Heat-bath dynamics of sequences of 4 letters with forbidden neighbours

Each site of an infinite chain holds one of a, b, c, d. There may be no string cb, da, dc or dd. All allowed configurations have equal weight. At rate 1 each site is redrawn given all the others. Bound the generator's gap Δ in equilibrium.

All bounds are rounded outwards (lower ones down, upper ones up). The percentage width comes from the printed bounds, as does the percentage after “at least”, which is rounded down.

Minus the generator is H = Σhᵢ, with projectors hᵢ = 1 − (conditional average over site i). In each context, with a dot for that site, the odds of a:b:c:d are
1:1:1:0 in a·a a·c a·d b·a b·c b·d
1:1:0:1 in a·b b·b
1:0:1:0 in c·a c·c c·d
1:0:0:1 in c·b
Elsewhere its value is forced.
The moves connect all fillings of 2 or more sites, so only constants are invariant.

Path coupling gives Δ ≥ κ if a one-site difference between two copies always heals faster, by κ, than it spreads. The same update rule extends to forbidden configurations, so the copies may pass through those. The difference heals at rate 1, and spreads at the total variation by which it shifts a neighbour's law. When the site beyond is a, b, c, d, that is:
difference | left | right | worst total
a/b | 1/3, 1/3, 1/2, 0 | 0, 0, 0, 0 | 1/2
a/c | 0, 0, 0, 0 | 1/3, 1/3, 1/3, 1/3 | 1/3
a/d | 0, 0, 0, 0 | 2/3, 2/3, 2/3, 2/3 | 2/3
b/c | 1/3, 1/3, 1/2, 0 | 1/3, 1/3, 1/3, 1/3 | 5/6
b/d | 1/3, 1/3, 1/2, 0 | 2/3, 2/3, 2/3, 2/3 | 7/6
c/d | 0, 0, 0, 0 | 1, 1, 1, 1 | 1
So κ = 1 − 7/6 = −1/6, which fails.

H² is H plus anticommutators, and only nearby ones can be negative. They obey {hᵢ,hⱼ} ≥ −c(hᵢ + hⱼ), with c the largest canonical correlation below 1 between the two sites, given the rest. The leading cases, one for each nonzero value:
context | joint weights | c²
a··a | [[1,1,1,0], [1,1,1,0], [1,0,1,0], [0,1,0,0]] | 1/3
c··a | [[1,1,1,0], [0,0,0,0], [1,0,1,0], [0,1,0,0]] | 1/2
So c ≤ 0.708: H² ≥ (1 − 2c)H has coefficient −0.416 and fails.

The transfer matrix on a, b, c, d is [[1,1,1,1], [1,1,1,1], [1,0,1,1], [0,1,0,0]]. From x³(x − 3) = 0 its top eigenvalue is 3, with left vector (1, 1, 1, 1) and right (3, 3, 2, 1). So P(aa) = 1/9, P(ab) = 1/9, P(ac) = 2/27, P(ad) = 1/27, P(ba) = 1/9, P(bb) = 1/9, P(bc) = 2/27, P(bd) = 1/27, P(ca) = 1/9, P(cc) = 2/27, P(cd) = 1/27, P(db) = 1/9.

Upper bounds. A test function Σₓe^(ikx)uₓ gives Δ ≤ f/S, its Dirichlet form over its variance, per site. Below, [w] is 1 where the string w occurs and 0 elsewhere. For u = [b] − [d] at k = π, f sums probability × rate × |change|² over one direction of each move that contributes: a(b→a) 1/9 × 1/3 × 1; a(c→b) 2/27 × 1/3 × 1; a(d→a) 1/27 × 1/3 × 1; a(d→b) 1/27 × 1/3 × 4; b(b→a) 1/9 × 1/3 × 1; b(c→b) 2/27 × 1/3 × 1; b(d→a) 1/27 × 1/3 × 1; b(d→b) 1/27 × 1/3 × 4; c(d→a) 1/27 × 1/2 × 1. S is the Fourier sum of the covariances at all distances. The best few distinct bounds from each length of string, with k the best multiple of π/2 or π/3 for each u:
u | mean | covariance at distance 0, 1, … | k | S | f | Δ ≤
[c] | 2/9 | 14/81, 2/81, 0 | 0 | 2/9 | 11/81 | 11/18
[d] | 1/9 | 8/81, −1/81, 0 | π | 10/81 | 11/162 | 11/20
[b] − [c] | 1/9 | 44/81, 8/81, 0 | 0 | 20/27 | 31/81 | 31/60
[b] − [d] | 2/9 | 32/81, −7/81, 0 | π | 46/81 | 43/162 | 43/92
[bd] | 1/27 | 26/729, −1/729, 2/729 | π | 32/729 | 10/243 | 15/16
[db] | 1/9 | 8/81, −1/81, 0 | π | 10/81 | 11/162 | 11/20
Optimizing u on 2, 3, 4, 5 sites (8, 24, 72, 216 parameters, 0.2 s) gives Δ ≤ 0.398, 0.38642, 0.386204, 0.386200.

Lower bounds. Let εₘ be the least nonzero level of m consecutive terms with the worst fixed boundary. Terms more than 1 apart commute, so their products are ≥ 0, and ‖h‖ ≤ 1. Squaring the block and adding its translates, as Knabe did, then gives Δ ≥ (mεₘ − 1)/(m − 1). Gosset and Mozgunov's weights j(m + 1 − j) on the terms give (35/32)(ε₅ − 1/7) at m = 5. A semidefinite program also finds a γ for which H² − γH splits into positive m-term pieces and positive distant products, so Δ ≥ γ.
m | largest matrix | εₘ ≥ | that boundary | Knabe | Gosset–Mozgunov | unknowns in the program | γ | seconds
2 | 9 | 0.2928 | c…a | none | none | 28 | 0.302 | 0.06
3 | 27 | 0.2928 | c…a | none | none | 360 | 0.3831 | 0.2
4 | 81 | 0.2928 | c…a | 0.0570 | 0.110 | 3564 | 0.386167 | 10
5 | 243 | 0.2928 | c…a | 0.116 | 0.164 | – | not run | 0.4

So 0.386167 ≤ Δ ≤ 0.386200, a width of 0.0085% of the upper bound. The level ε₅ ≤ 0.2929, with 50, 50, ≈0, ≈0, ≈0% of its energy on successive terms (averaged over its degenerate states), lies at least 24% below Δ: the ends put it inside the bulk gap.